A biaxial molecular magnet of spin 9/2 in a field along its hard axis: bounds from sums of squares

A giant spin has the anisotropy D S_z² + E′(S_x² − S_y²), with D = −1 and E′ = 0.2, so that z is its easy axis and x its hard one. The Zeeman field is (2.5, 0, 0). On the 10 states of S = 9/2, with [S_x, S_y] = iS_z,
H = 0.2 S_x² − 0.2 S_y² − S_z² − 2.5 S_x.
Bound the lowest eigenvalue E.

Bounds are rounded outwards (lower ones down, upper ones up). Gaps and percentages come from the printed numbers, unless stated otherwise.

A coherent state along the unit vector n has ⟨S_x²⟩ = 18 n_x² + 2.25, so ⟨H⟩ = 3.6 n_x² − 3.6 n_y² − 18 n_z² − 11.25 n_x − 2.25. At n = (0.26, 0, √0.9324), E ≤ −21.7148. At the unrounded minimum the curvatures of ⟨H⟩/S are 6.400 and 8.949, so harmonic fluctuations would lower its −21.71484 by (√8.949 − √6.400)²/4, to −21.76812 (uncertified). With m the projection on the unrounded best n, the states m = 7/2 and 5/2 lie 7.67 and 13.6 above m = 9/2, and |⟨9/2|H|5/2⟩| ≈ 0.956. Mixing m ≥ 5/2 gives E ≤ −21.78265 and m ≥ 1/2 gives E ≤ −21.78491.

Berezin–Lieb. H is an integral over coherent-state projectors, which resolve the identity, of a function found by S_x → 5.5 n_x and S_x² → 5.5·6 n_x² − 2.75. So E is at least that function's minimum on the sphere. The function is 6.6 n_x² − 6.6 n_y² − 33 n_z² − 13.75 n_x + 2.75. Adding 33 (n² − 1) and completing squares, E ≥ 2.75 − 33 − 6.875²/39.6 ≥ −31.4436.

Real squares. Adding 1 times the Casimir S_x² + S_y² + S_z² = 24.75 gives H + 24.75 = 1.2 S_x² + 0.8 S_y² − 2.5 S_x. Completing each square, E ≥ −24.75 − 1.25²/1.2 ≥ −26.0521. Equality would need the sharp values S_x ≈ 1.04 and S_y = 0, against ΔS_y ΔS_z ≥ |⟨S_x⟩|/2 ≈ 0.52.

Complex squares are positive too, and bring in the commutators:
A = 1.2005 S_x − 1.24, A†A = 1.44120025 S_x² − 2.97724 S_x + 1.5376,
B = 0.0005 S_z − 0.02 iS_y, B†B = 0.0004 S_y² + 0.00000025 S_z² − 0.00001 S_x.
With 1.0005 times the Casimir,
H + 24.762375 = 1.2005 S_x² + 0.8005 S_y² + 0.0005 S_z² − 2.5 S_x = A†A/1.2005 + B†B/0.0005 + r S_y² − 1.24²/1.2005,
where r = 0.8005 − 0.02²/0.0005 ≈ 0.00050 > 0. So E ≥ −24.762375 − 1.24²/1.2005 ≥ −26.0432.

Diagonalization gives E ≤ −21.785691, which is about 0.0709 below the best coherent state's −21.71484. Gaps are shares of that 0.0709. The ground state's unrounded moments give ⟨A†A/1.2005⟩ ≈ 2.1, ⟨B†B/0.0005⟩ ≈ 2.2 and ⟨r S_y²⟩ ≈ 0.0014. The harmonic estimate is too high by 25%. The best sums of squares of polynomials of degree d in the spin give these bounds, beside the (uncertified) moments of their dual solutions. Each row has its own certificate, which isn't printed, so d = 1 can beat the rounded squares above.
d | operators | E ≥ | gap | ⟨S_x²⟩ | ⟨S_y²⟩ | ⟨S_z²⟩ | ⟨S_x⟩ | time
1 | 4 | −26.042979 | 6005% | 1.07 | 0.01 | 23.67 | 1.03 | 20 ms
2 | 9 | −21.793768 | 11% | 2.96 | 2.82 | 18.97 | 1.14 | 40 ms
3 | 16 | −21.786157 | 0.66% | 3.04 | 2.74 | 18.97 | 1.15 | 0.1 s
4 | 25 | −21.785692 | 0.0014% | 3.03 | 2.74 | 18.98 | 1.15 | 0.4 s
exact | – | −21.785692 | – | 3.03 | 2.74 | 18.98 | 1.15 | –

For other spins, with the linear terms multiplied by S/4.5, the energy, that scale and each method's gap are below. The row S = 9/2 uses the figures above, and the others unrounded ones.
S | E ≤ | scale | Berezin–Lieb | real squares | d = 1 | d = 2
2 | −4.4354 | 0.0925 | 5174% | 1970% | 1962% | 5.0%
9/2 | −21.7856 | 0.0709 | 13622% | 6018% | 6005% | 11%
9 | −86.6501 | 0.135 | 13517% | 6318% | 6311% | 5.4%
18 | −345.6957 | 0.267 | 13325% | 6414% | 6410% | 2.7%